Exactly solvable pieces for the spin-1/2 Heisenberg model on the star lattice with the short diagonals of its dodecagons, J = (1, 1/2, 1/2)

Spins 1/2 sit on the infinite star lattice with the short diagonals of its dodecagons. Its 2D cell has six sites (A1 to A6), and A6(0,−1) is A6 shifted by (0,−1) cells. Each cell's 21 bonds form three symmetry classes:
class 1, J₁ = 1: A1–A2, A1–A4, A2–A4, A3–A5, A3–A6, A5–A6 (making triangles)
class 2, J₂ = 1/2: A1–A6(0,−1), A2–A5(−1,0), A3–A4 (making dimers)
class 3, J₃ = 1/2: A1–A3, A1–A3(0,−1), A1–A5(−1,0), A1–A5(0,−1), A2–A3, A2–A3(−1,0), A2–A6(−1,0), A2–A6(0,−1), A4–A5, A4–A5(−1,0), A4–A6, A4–A6(0,−1) (short diagonals, making a connected net)
H = Σ J Sᵢ·Sⱼ counts each bond once, with ħ = 1. Bound the ground-state energy per site, e.

Decimal bounds are rounded outwards (lower ones down, upper ones up). Gaps and percentages come from the printed numbers.

Let cₖ be the mean of ⟨S·S⟩ over class k. The classes have 1, 1/2 and 2 bonds per site, so e = c₁ + (1/4)c₂ + c₃. An operator inequality on a small piece, averaged over its symmetry copies, constrains c₁, c₂ and c₃ in any state. Minimizing e under such constraints gives a lower bound. A piece's sites are numbered as listed, and a sum of spins shares its letter with its quantum number.

Single bonds allow −3/4 ≤ c₁, c₂, c₃ ≤ 1/4, so e ≥ −27/16, with the optimum c = (−3/4, −3/4, −3/4).

Stars.
(a) On the four-arm star {A1, A2, A3, A4, A3(0,−1)}, K = S₂+S₃+S₄+S₅ and T = S₁+K give S₁·K = (1/2)T(T+1) − (1/2)K(K+1) − 3/8, with minimum −3/2 at (K, T) = (2, 3/2) (next −1 at (1, 1/2), then 0 at (0, 1/2)). Its bonds 1–2, 1–4 (class 1) and 1–3, 1–5 (class 3) give 2c₁ + 2c₃ ≥ −3/2, which the last optimum's −3 violates.
(b) The four-arm star {A1, A2, A3, A4, A6(0,−1)} has the levels of (a). Its bonds 1–2, 1–4 (class 1), 1–5 (class 2) and 1–3 (class 3) give 2c₁ + c₂ + c₃ ≥ −3/2, which the last optimum's −3 violates.
(c) On the six-arm star {A1, A2, A3, A4, A3(0,−1), A5(−1,0), A5(0,−1)}, K = S₂+…+S₇ and T = S₁+K give S₁·K = (1/2)T(T+1) − (1/2)K(K+1) − 3/8, with minimum −2 at (K, T) = (3, 5/2) (next −3/2 at (2, 3/2), then −1 at (1, 1/2)). Its bonds 1–2, 1–4 (class 1) and 1–3, 1–5, 1–6, 1–7 (class 3) give 2c₁ + 4c₃ ≥ −2, which the last optimum's −9/2 violates.
By (a), (b) and (c), e = (1/8)(2c₁ + 2c₃) + (1/4)(2c₁ + c₂ + c₃) + (1/8)(2c₁ + 4c₃) ≥ −3/16 − 3/8 − 1/4 = −13/16, now at c = (−1/2, −1/4, −1/4).

Simplices.
(d) On the triangle {A1, A3, A4}, T = S₁+S₂+S₃ gives S₁·S₂ + S₁·S₃ + S₂·S₃ = (1/2)T(T+1) − 9/8, with minimum −3/4 at T = 1/2 (next 3/4 at 3/2). Its bonds 1–3 (class 1), 2–3 (class 2) and 1–2 (class 3) give c₁ + c₂ + c₃ ≥ −3/4, which the last optimum's −1 violates.
(e) The triangle {A1, A2, A4} has the levels of (d). Its three bonds of class 1 give 3c₁ ≥ −3/4, which the last optimum's −3/2 violates.
(f) The triangle {A1, A2, A3} has the levels of (d). Its bonds 1–2 (class 1) and 1–3, 2–3 (class 3) give c₁ + 2c₃ ≥ −3/4, which the last optimum's −1 violates.
By (d), (e) and (f), e = (1/4)(c₁ + c₂ + c₃) + (1/8)(3c₁) + (3/8)(c₁ + 2c₃) ≥ −3/16 − 3/32 − 9/32 = −9/16, now at c = (−1/4, −1/4, −1/4).

Complete multipartite pieces.
(g) On the triangular bipyramid {A1, A2, A4, A3, A5(−1,0)}, K = S₄+S₅ and T = S₁+S₂+S₃+K give S₁·S₂ + S₁·S₃ + S₁·K + S₂·S₃ + S₂·K + S₃·K = (1/2)T(T+1) − (1/2)K(K+1) − 9/8, with minimum −7/4 at (K, T) = (1, 1/2) (next −3/4 at (0, 1/2), then −1/4 at (1, 3/2)). Its bonds 1–2, 1–3, 2–3 (class 1), 2–5, 3–4 (class 2) and 1–4, 1–5, 2–4, 3–5 (class 3) give 3c₁ + 2c₂ + 4c₃ ≥ −7/4, which the last optimum's −9/4 violates.
By (e), (f) and (g), e = (1/8)(3c₁) + (1/4)(c₁ + 2c₃) + (1/8)(3c₁ + 2c₂ + 4c₃) ≥ −3/32 − 3/16 − 7/32 = −1/2, now at c = (−1/4, 0, −1/4).

Pieces with weighted inner bonds.
(h) On the 6-site piece {A1, A6(0,−1), A2, A4, A3(0,−1), A5(0,−1)}, K = S₃+S₄, L = S₅+S₆, M = K+L and T = S₁+S₂+M give S₁·S₂ + S₁·M + S₂·M + S₅·S₆ + S₃·S₄ = (1/2)T(T+1) − (1/2)M(M+1) + (1/2)L(L+1) + (1/2)K(K+1) − 9/4, with minimum −9/4 at (K, L, M, T) = (0, 0, 0, 0), (0, 1, 1, 0) and (1, 1, 2, 1) (next −5/4), up to swapping like groups of sites. Its six class-1, one class-2 and four class-3 bonds give 6c₁ + c₂ + 4c₃ ≥ −9/4, which the last optimum's −5/2 violates.
(i) On the 6-site piece {A3, A5(−1,0), A6(0,−1), A1, A2, A4}, K = S₁+S₂+S₃, L = S₄+S₅+S₆ and T = K+L give 3K·L + 5(S₄·S₅ + S₄·S₆ + S₅·S₆) = (3/2)T(T+1) + L(L+1) − (3/2)K(K+1) − 45/8, with minimum −15/2 at (K, L, T) = (3/2, 1/2, 1) and (3/2, 3/2, 0) (next −6 at (1/2, 1/2, 0)). Its three class-1, three class-2 and six class-3 bonds, counted with their weights, give 15c₁ + 9c₂ + 18c₃ ≥ −15/2, which the last optimum's −33/4 violates.
(j) On the 7-site piece {A1, A3(0,−1), A5(0,−1), A2, A4, A3, A5(−1,0)}, K = S₂+S₃, L = S₆+S₇, M = S₄+S₅+L, N = K+M and T = S₁+N give 4S₁·N + S₄·S₅ + S₄·L + S₅·L + 2S₂·S₃ = 2T(T+1) − 2N(N+1) + (1/2)M(M+1) − (1/2)L(L+1) + K(K+1) − 15/4, with minimum −25/4 at (K, L, M, N, T) = (0, 1, 1, 1, 1/2), (0, 1, 2, 2, 3/2), (1, 1, 1, 2, 3/2) and (1, 1, 2, 3, 5/2) (next −21/4). Its four class-1, two class-2 and six class-3 bonds, counted with their weights, give 11c₁ + 2c₂ + 18c₃ ≥ −25/4, which the last optimum's −29/4 violates.
By (h), (i) and (j), e = (13/136)(6c₁ + c₂ + 4c₃) + (5/408)(15c₁ + 9c₂ + 18c₃) + (3/136)(11c₁ + 2c₂ + 18c₃) ≥ −117/544 − 25/272 − 75/544 = −121/272, now at c = (−4/17, −3/68, −27/136).

Trial states give upper bounds.
Point the spins in a plane, with A1 at 0°, A2 at 85°, A3 at 205°, A4 at 275°, A5 at 35°, A6 at 120°, and turn them by 240° and 300° per cell along the two axes. Then c₁ = (1/6)cos 85° + (1/12)cos 170°, c₂ = (1/6)cos 70° + (1/12)cos 180° and c₃ = (1/12)cos 95° + (1/12)cos 120° + (1/12)cos 155°, so e ≤ −0.1985.
Put A2, A4 and A6 down and A1, A3 and A5 up, reversing with each step along the second axis. Then 4 of 6, 2 of 3 and 8 of 12 bonds are antiparallel, so c = (−1/12, −1/12, −1/12) and e ≤ −3/16 = −0.1875.
On each antiparallel bond of class 1, with i up and j down, now apply exp(−2iθ SˣᵢSʸⱼ), and write s = sin θ, u = cos θ. These gates commute, and a partner of spin S shortens a site's mean spin by u^(2S). Summing 2S over a site's partners gives m = 2 (A1, A6) and 1 (A2, A3, A4, A5). With g = uᵐ⁻¹, a gated bond's ⟨S·S⟩ is multiplied by gᵢgⱼ + s(gᵢ + gⱼ), and any other's by u^(2S) for each partner that its ends don't share:
  c₁ = 1/12 − (1/6)u − (1/6)s − (1/6)su
  c₂ = −(1/6)u² + (1/12)u⁴
  c₃ = −(1/12)u²
At s = 0.58, c ≈ (−0.22785, −0.07390, −0.05530) and e ≤ −0.3016.
Or isolate the bonds {A1, A2} and {A5, A6} and the bond {A3, A4}, repeated in every cell. Rotation-averaged ground states make all other bonds vanish. So e ≤ (−2 × 3/4 − 3/8)/6 = −5/16 = −0.3125.

Each row keeps the pieces above it, except in the last column. Gaps run from the exact fractions above to the −5/16 of the product of pieces, relative to its magnitude.
pieces added | inequalities kept for these pieces (the strongest for each left side) | e ≥ | gap | e ≥ from these and single bonds
single bonds | 6 | −1.6875 | 440% | −1.6875
stars | 16 | −0.8125 | 160% | −0.8125
simplices | 4 | −0.5625 | 80% | −0.5625
complete multipartite pieces | 9 | −0.5000 | 60% | −0.6875
pieces with weighted inner bonds | 167 | −0.4449 | 42% | −0.4449
The last column also rests on:
  for complete multipartite pieces, e = (1/4)c₁ + (1/4)(−c₂) + (1/4)(3c₁ + 2c₂ + 4c₃) ≥ −3/16 − 1/16 − 7/16 = −11/16
Of the inequalities kept in all rows together, 186 aren't printed above, as no bound in the table needs them.

So −0.4449 ≤ e ≤ −0.3125. The product of pieces, with c = (−1/4, −1/4, 0), leaves slack 1/2 in (h), 3/2 in (i) and 3 in (j). Multiplied by 13/136, 5/408 and 3/136, that is 36%, 14% and 50% of the gap of 9/68. With e ≤ −5/16, the inequalities above force −0.250 ≤ c₁ ≤ 0.193; c₂ ≥ −0.584; −0.433 ≤ c₃ ≤ 0.084.

Varying J₂ alone also uses:
  9c₁ + 4c₂ + 4c₃ ≥ −15/4, from weights 5 (1–2) and 2 (1–3, 1–4, 1–5, 2–3, 2–4, 2–5) on the 5-site piece {A1, A2, A4, A5(−1,0), A6(0,−1)}
  4c₁ + 3c₂ + 4c₃ ≥ −9/4, from weights 2 (1–2) and 1 (1–3, 1–4, 1–5, 1–6, 2–3, 2–4, 2–5, 2–6, 5–6) on the 6-site piece {A1, A2, A5(−1,0), A6(0,−1), A3, A4}
The bound is then a broken line:
J₂ | optimal c | e ≥
0 to 2/9 | (−1/4, 1/4, −2/9) | −17/36 + (1/8)J₂
2/9 to 11/32 | (−1/4, 1/20, −1/5) | −9/20 + (1/40)J₂
11/32 to 7/8 | (−4/17, −3/68, −27/136) | −59/136 − (3/136)J₂
7/8 to 1 | (−1/4, −1/12, −1/6) | −5/12 − (1/24)J₂
1 to 19/17 | (−1/4, −1/3, −1/24) | −7/24 − (1/6)J₂
19/17 to 3/2 | (−11/52, −23/52, −1/52) | −3/13 − (23/104)J₂
3/2 to 2 | (−3/20, −3/4, 3/20) | −(3/8)J₂
From J₂ = 3/2 to 2 the bound equals the energy of the product of ground states of the class-2 dimers, which is therefore a ground state there.